Do 5dσ and 5fσ cross in He⁺ beside an antiproton?

An electron in ℝ³ has H = −½Δ − 2/r_A + 1/r_B in atomic units, with A and B fixed R apart. In ξ = (r_A+r_B)/R and η = (r_B−r_A)/R, the level 5dσ has axial angular momentum m = 0, 2 nodes in ξ and 2 nodes in η, and 5fσ has m = 0, one node in ξ and 3 nodes in η (the names are those of the united atom). Are their energies E(R) ever equal?

Bounds are rounded outwards (lower ones down, upper ones up). The column "apart by at least" and the percentage come from the printed bounds.

5dσ starts from charge 1's 5d as −1/50 + 0.0003048R². At large R, 5dσ becomes A's n = 5 parabolic state with n₁ = 2, n₂ = 2, at −2/25. There it is about −2/25 + 1/R.
5fσ starts from charge 1's 5f as −1/50 + 0.0001016R². At large R, 5fσ becomes A's n = 5 parabolic state with n₁ = 1, n₂ = 3, at −2/25. There it is about −2/25 + 1/R + 15/(2R²).
These series put 5fσ lower at small R and 5dσ lower at large R.

With E = −2p²/R², 2r_Ar_B(H−E) is the sum of X = −∂(ξ²−1)∂ + p²(ξ²−1) − Rξ on ξ > 1 and Y = −∂(1−η²)∂ + p²(1−η²) − 3Rη on |η| < 1. 5fσ pairs X's second eigenvalue α with Y's fourth β, and 5dσ the third with the third. As α + β grows with p and vanishes at the level, a level is above a trial energy exactly when its α + β > 0 there. On Laguerre and Legendre series, X and Y are diagonal plus a sum of squares. Dropping the squares beyond a cut gives exact floors under α and β, and zeroing the coefficients beyond it gives ceilings.
At R = 4 and p = 0.38, 5fσ has α ≤ −14.1 and β ≤ 13.9, so α + β ≤ −0.2; 5dσ has α ≥ −7.8 and β ≥ 8.2, so α + β ≥ 0.4. So 5fσ < −2(0.38/4)² < 5dσ.
At R = 6 and p = 0.56, 5fσ has α ≥ −15.2 and β ≥ 15.7, so α + β ≥ 0.5; 5dσ has α ≤ −8.7 and β ≤ 8.2, so α + β ≤ −0.5. So 5dσ < −2(0.56/6)² < 5fσ.
Hence they cross between 4 and 6. At 6, cuts at N Laguerre and L Legendre terms give:
N | L | 5dσ | 5fσ | apart by at least | time
4 | 5 | [−0.0288, −0.0139] | [−0.0226, −0.0140] | overlap | 8 ms
5 | 7 | [−0.0237, −0.0181] | [−0.0183, −0.0168] | overlap | 10 ms
6 | 7 | [−0.0216, −0.0182] | [−0.0171, −0.0168] | 0.0011 | 8 ms
7 | 7 | [−0.0200, −0.0182] | [−0.0171, −0.0168] | 0.0011 | 9 ms
8 | 7 | [−0.01856, −0.01820] | [−0.01710, −0.01686] | 0.0011 | 10 ms
10 | 9 | [−0.01823, −0.01822] | [−0.01690, −0.01689] | 0.00132 | 10 ms

Bisecting [4, 6], with cuts that enclose each level to 1/30 of their difference before rounding:
R | 5fσ | 5dσ | lower | N, L (each the larger of the two levels')
5 | [−0.017530, −0.017529] | [−0.017592, −0.017590] | 5dσ | 11, 9
4.5 | [−0.01792, −0.01790] | [−0.01748, −0.01746] | 5fσ | 12, 8
4.8 | [−0.01768, −0.01767] | [−0.01753, −0.01752] | 5fσ | 11, 8
4.9 | [−0.017602, −0.017601] | [−0.017557, −0.017555] | 5fσ | 11, 9
4.95 | [−0.0175654, −0.0175652] | [−0.0175725, −0.0175724] | 5dσ | 11, 9
4.92 | [−0.017588, −0.017587] | [−0.017563, −0.017562] | 5fσ | 11, 9
4.94 | [−0.0175727, −0.0175725] | [−0.0175691, −0.0175690] | 5fσ | 11, 9
A crossing lies in [4.94, 4.95], a range of 0.20%. The product RE falls as R grows, by the virial theorem, so the energy there is between 4.95×(−0.017566)/4.94 ≥ −0.017602 and 4.94×(−0.017572)/4.95 ≤ −0.017536, using long cuts for 5fσ's floor at 4.95 and its ceiling at 4.94.

There, uncertified, 5fσ has kinetic energy 0.0140, ⟨ξ⟩ = 8.23 and ⟨η⟩ = −0.31 in its eigenfunctions of X and Y, and 5dσ has 0.0193, 5.88 and 0.03, so the slopes differ by 0.0053/4.94 ≈ 0.0011. Both have m = 0, yet the non-crossing rule fails, because α is a further conserved quantity: about −14.8 for 5fσ and −8.35 for 5dσ.

Since RE falls, on a stretch [x, y] the difference 5fσ − 5dσ is at least (y × 5fσ's floor at y − x × 5dσ's ceiling at x)/y:
on [9.8, 12], (9.8×0.024 − 12×0.018)/12 ≥ 0.00160;
on [8.3, 9.8], (8.3×0.0217 − 9.8×0.0165)/9.8 ≥ 0.00187;
on [7.35, 8.3], (7.35×0.0199 − 8.3×0.0163)/8.3 ≥ 0.00132;
on [6.7, 7.35], (6.7×0.0189 − 7.35×0.0164)/7.35 ≥ 0.000828;
on [6.24, 6.7], (6.24×0.0184 − 6.7×0.0166)/6.7 ≥ 0.000536;
on [6, 6.24], (6×0.0182 − 6.24×0.0168)/6.24 ≥ 0.000700.
That excludes a crossing from 6 to 12.